Two-electron density-matrix bounds for the 1-hydroxyvinyl radical (H₂CCOH) with C2–O at 2.6 Å, (5e, 5o)

The model geometry is C1, with these bond lengths in Å: C1–C2 1.32; C2–O 1.31; C1–H1 1.09; C1–H2 1.09; O–H3 0.97. Angles: O–C2–C1 136°, H1–C1–C2 122°, H2–C1–C2 121°, H3–O–C2 113°. Dihedrals: O–C2–C1–H1 6°, H2–C1–C2–O −176°, H3–O–C2–C1 30°. From there C2–O is set to 2.6 Å, the pieces moving rigidly. H is the Coulomb Hamiltonian of 5 electrons in the 5 natural orbitals of a doublet CASSCF/cc-pVDZ solution, with 9 inner orbitals kept full. This finite model is defined by its integrals in double precision, and its lower bounds say nothing about the continuum.

Orbitals (main atomic weights):
1: on C2; C2 2s 62%, C2 2p 35%
2: π(C1–C2); C1 2p 53%, C2 2p 46%
3: O 2p
4: π*(C1–C2); C2 2p 54%, C1 2p 46%
5: C2 2p

The determinant Φ with occupations |22100⟩ and unpaired spins up lies at −152.1541 hartree. E is H's lowest doublet eigenvalue, in millihartree (mEh) from there, and −E will be called the correlation energy. How closely does each positivity condition bound E, and what does it forbid?

Energy bounds are rounded outwards (lower ones down, upper ones up). The gaps and percentages that follow come from the printed numbers, and are rounded down where marked ≥.

⟨H⟩ is linear in the one- and two-electron density matrices (the moments), so its minimum under conditions that every state obeys is a lower bound, here certified in interval arithmetic. The minimizing moments are called the optimum. With annihilators a, occupations n = a†a and their total N, ⟨B†B⟩ ≥ 0 for any linear combination B of monomials aa (D), a†a† (Q) or a†a (G). For aaa (T1) or a†aa (T2), the three-electron terms cancel in ⟨B†B + BB†⟩ ≥ 0. With S_z = S = 1/2, the sum rules are ⟨X(N↑ − 3)⟩ = ⟨X(N↓ − 2)⟩ = ⟨XS₊⟩ = 0 for X = 1 or a†a. They fix 3 ↑↑, 6 ↑↓ and 1 ↓↓ electron pairs, and 1, 6 and 3 hole pairs. The 465 distinct moments fill blocks of these sizes.
operators | size
D, Q, ΔS_z = 0 | 25
D, Q, ΔS_z = ±1 | 10
G, ΔS_z = 0 | 50
G, ΔS_z = ±1 | 25
T1, ΔS_z = ±1/2 | 50
T1, ΔS_z = ±3/2 | 10
T2, ΔS_z = ±1/2 | 175
T2, ΔS_z = ±3/2 | 50

H couples Φ by V = 136 mEh to a function with occupations |20120⟩ that lies Δ = 658 above it, so those two alone reach about Δ/2 − √(V² + Δ²/4) = −27. Full CI (75 doublet functions) gives a state Ψ with the leading weights |22100⟩ 0.931, |20120⟩ 0.035, |02102⟩ 0.026, |02120⟩ 0.0024, |12101⟩ 0.0013, |00122⟩ 0.0012 and occupations 1.936, 1.925, 1.000, 0.079, 0.060. Ψ proves E ≤ −50.8373 and is numerically exact, so a lower bound's gap to that is its own slack. Among cheaper upper bounds, CISD (46 functions) gives −49.24 and CISDT (70 functions) gives −49.30, with excitations counted by orbital occupations.

In the ladder, Pauli caps each spin orbital at one electron. An eigenvalue is the least value of a condition's mean square over B with coefficients of norm 1, and the last column has those below −10⁻⁵ of the next two conditions, at each optimum.
conditions | E ≥ | gap | gap over −E | seconds | eigenvalues
D | −818 | 767.1627 | 1509% | 0.2 | Q −1.5, G −3.8
D+Pauli | −693 | 642.1627 | 1263% | 0.2 | Q −0.99, G −2.3
DQ | −92.5 | 41.6627 | 82% | 0.2 | G −0.40, T1 −0.23
DG | −59.45 | 8.6127 | 17% | 0.3 | Q −0.033, T1 −0.036
DQG | −53.17 | 2.3327 | 4.6% | 0.4 | T1 −0.0097, T2 −0.017
DQG+T1 | −50.9584 | 0.1211 | 0.24% | 0.7 | T2 −0.00053
DQG+T2 | −50.8407 | 0.0034 | 0.0067% | 3.1 | –
DQG+T1+T2 | −50.8399 | 0.0026 | 0.0051% | 3.3 | –

D alone lets orbital 3 [O 2p] hold 2.49 electrons, and Pauli closes 16% of the D gap.

The D+Pauli optimum violates Q, for example on orbital 3 [O 2p]. For B = a†₃↑a†₃↓, B†B = (1−n₃↑)(1−n₃↓) = 1 − n₃↑ − n₃↓ + n₃↑n₃↓ has the mean 0.001 in Ψ, but −0.903 in that optimum. In all, Q closes 94% of the D+Pauli gap. Imposing this inequality alone gives E ≥ −569, or 21% of the gain from Q.

The DQ optimum violates G, for example on orbitals 2 [π(C1–C2)], 3 [O 2p] and 4 [π*(C1–C2)]. Take B₁ = a†₃↑a₂↓ and B₂ = a†₃↑a₄↓.
rounded mean of | Ψ | DQ
B₁†B₁ = n₂↓(1−n₃↑) = n₂↓ − n₂↓n₃↑ | 0.001 | 0.139
B₂†B₂ = (1−n₃↑)n₄↓ = n₄↓ − n₃↑n₄↓ | 0.000 | 0.035
B₁†B₂ = (1 − n₃↑)a†₂↓a₄↓ | 0.000 | −0.134
In the last column the cross term's size exceeds the Cauchy–Schwarz limit √(0.139×0.035) = 0.070. For B = B₁ + B₂, ⟨B†B⟩ = 0.139 + 0.035 − 2×0.134 = −0.094, against 0.001 in Ψ. In all, G closes 94% of the DQ gap. Imposing this 2×2 block alone gives E ≥ −91.3, or 3.1% of the gain from G. All of G on these 3 orbitals gives E ≥ −68.31, or 62% of that gain.

The DG optimum violates Q, for example on orbitals 1 [on C2], 2 [π(C1–C2)], 4 [π*(C1–C2)] and 5 [C2 2p]. Take B₁ = a†₅↑a†₅↓, B₂ = a†₁↑a†₁↓ and B₃ = a†₂↓a†₄↑.
rounded mean of | Ψ | DG
B₁†B₁ = (1−n₅↑)(1−n₅↓) = 1 − n₅↑ − n₅↓ + n₅↑n₅↓ | 0.969 | 0.963
B₂†B₂ = (1−n₁↑)(1−n₁↓) = 1 − n₁↑ − n₁↓ + n₁↑n₁↓ | 0.030 | 0.030
B₃†B₃ = (1−n₂↓)(1−n₄↑) = 1 − n₂↓ − n₄↑ + n₂↓n₄↑ | 0.001 | 0.004
B₁†B₂ = a₅↓a₅↑a†₁↑a†₁↓ = a†₁↑a†₁↓a₅↓a₅↑ | −0.163 | −0.174
B₁†B₃ = a₅↓a₅↑a†₂↓a†₄↑ = a†₂↓a†₄↑a₅↓a₅↑ | 0.000 | −0.003
B₂†B₃ = a₁↓a₁↑a†₂↓a†₄↑ = a†₂↓a†₄↑a₁↓a₁↑ | 0.000 | 0.015
For B = B₁ + 4B₂ − 3B₃, the last column gives ⟨B†B⟩ = 0.963 + 16×0.030 + 9×0.004 − 8×0.174 + 6×0.003 − 24×0.015 = −0.255, against 0.154 in Ψ. In all, Q closes 73% of the DG gap. Imposing this 3×3 block alone gives E ≥ −59.08, or 5.9% of the gain from Q. All of Q on these 4 orbitals gives E ≥ −54.13, or 85% of that gain.

The DQG optimum violates T1, for example on orbitals 1 [on C2], 2 [π(C1–C2)] and 4 [π*(C1–C2)]. Take B₁ = a₄↑a₁↓a₁↑ and B₂ = a₄↑a₂↓a₂↑ (braces are anticommutators).
rounded mean of | Ψ | DQG
{B₁†, B₁} = n₁↑n₁↓n₄↑ + (1−n₁↑)(1−n₁↓)(1−n₄↑) = 1 − n₁↑ − n₁↓ − n₄↑ + n₁↑n₁↓ + n₁↑n₄↑ + n₁↓n₄↑ | 0.062 | 0.050
{B₂†, B₂} = n₂↑n₂↓n₄↑ + (1−n₂↑)(1−n₂↓)(1−n₄↑) | 0.003 | −0.001
{B₁†, B₂} = [n₄↑ + (1−n₄↑)]a†₁↑a†₁↓a₂↓a₂↑ = a†₁↑a†₁↓a₂↓a₂↑ | 0.010 | 0.016
The last column's −0.001 for B₂ is already impossible, and the cross term makes it worse. For B = B₁ − 3B₂, ⟨B†B + BB†⟩ = 0.050 − 9×0.001 − 6×0.016 = −0.055, against 0.029 in Ψ. In all, T1 closes 95% of the DQG gap. Imposing this 2×2 block alone gives E ≥ −52.88, or 13% of the gain from T1. All of T1 on these 3 orbitals gives E ≥ −52.209, or 43% of that gain.

The DQG optimum violates T2, for example on orbitals 1 [on C2], 2 [π(C1–C2)] and 4 [π*(C1–C2)]. Take B₁ = a†₄↑a₂↑a₁↑ and B₂ = a†₁↓a₄↓a₂↑.
rounded mean of | Ψ | DQG
{B₁†, B₁} = n₁↑n₂↑(1−n₄↑) + (1−n₁↑)(1−n₂↑)n₄↑ = n₄↑ + n₁↑n₂↑ − n₁↑n₄↑ − n₂↑n₄↑ | 0.933 | 0.945
{B₂†, B₂} = (1−n₁↓)n₂↑n₄↓ + n₁↓(1−n₂↑)(1−n₄↓) | 0.003 | −0.001
{B₁†, B₂} = −[n₂↑ + (1−n₂↑)]a†₁↑a†₁↓a₄↓a₄↑ = −a†₁↑a†₁↓a₄↓a₄↑ | 0.047 | 0.066
The last column's −0.001 for B₂ is already impossible, and the cross term makes it worse. For B = B₁ − 9B₂, ⟨B†B + BB†⟩ = 0.945 − 81×0.001 − 18×0.066 = −0.324, against 0.330 in Ψ. In all, T2 closes 99.9% of the DQG gap. Imposing this 2×2 block alone gives E ≥ −53.10, or 3.0% of the gain from T2. All of T2 on these 3 orbitals gives E ≥ −52.388, or 34% of that gain.

T2 closes 98% of the DQG+T1 gap. Its eigenvalue −0.00053 at that optimum belongs to B = 0.62 n₁↓a₁↑ − 0.31 n₄↓a₁↑ − 0.29 n₂↓a₁↑ − 0.28 n₄↑a₁↑ − 0.27 n₂↑a₁↑ + …

The optima's moments, here and above, are uncertified. In this selection, n with no arrow counts both spins.
rounded mean of | Ψ | DQG+T1+T2 | DQG+T1 | DQG | DQ
n₁ | 1.936 | 1.936 | 1.936 | 1.926 | 1.646
n₂ | 1.925 | 1.925 | 1.924 | 1.916 | 1.769
n₃ | 1.000 | 1.000 | 1.000 | 1.001 | 1.005
n₄ | 0.079 | 0.079 | 0.079 | 0.085 | 0.227
n₅ | 0.060 | 0.060 | 0.061 | 0.072 | 0.353
a†₄↑a†₄↓a₂↓a₂↑ | −0.187 | −0.187 | −0.187 | −0.188 | −0.264
a†₅↑a†₅↓a₁↓a₁↑ | −0.163 | −0.163 | −0.163 | −0.163 | −0.182
a†₄↑a†₄↓a₁↓a₁↑ | −0.047 | −0.047 | −0.049 | −0.066 | −0.106

So −50.8399 ≤ E ≤ −50.8373. CISD provably holds at least 49.24/53.17 ≥ 92.6% of the correlation energy by DQG, and 49.24/50.8399 ≥ 96.8% by DQG+T1+T2.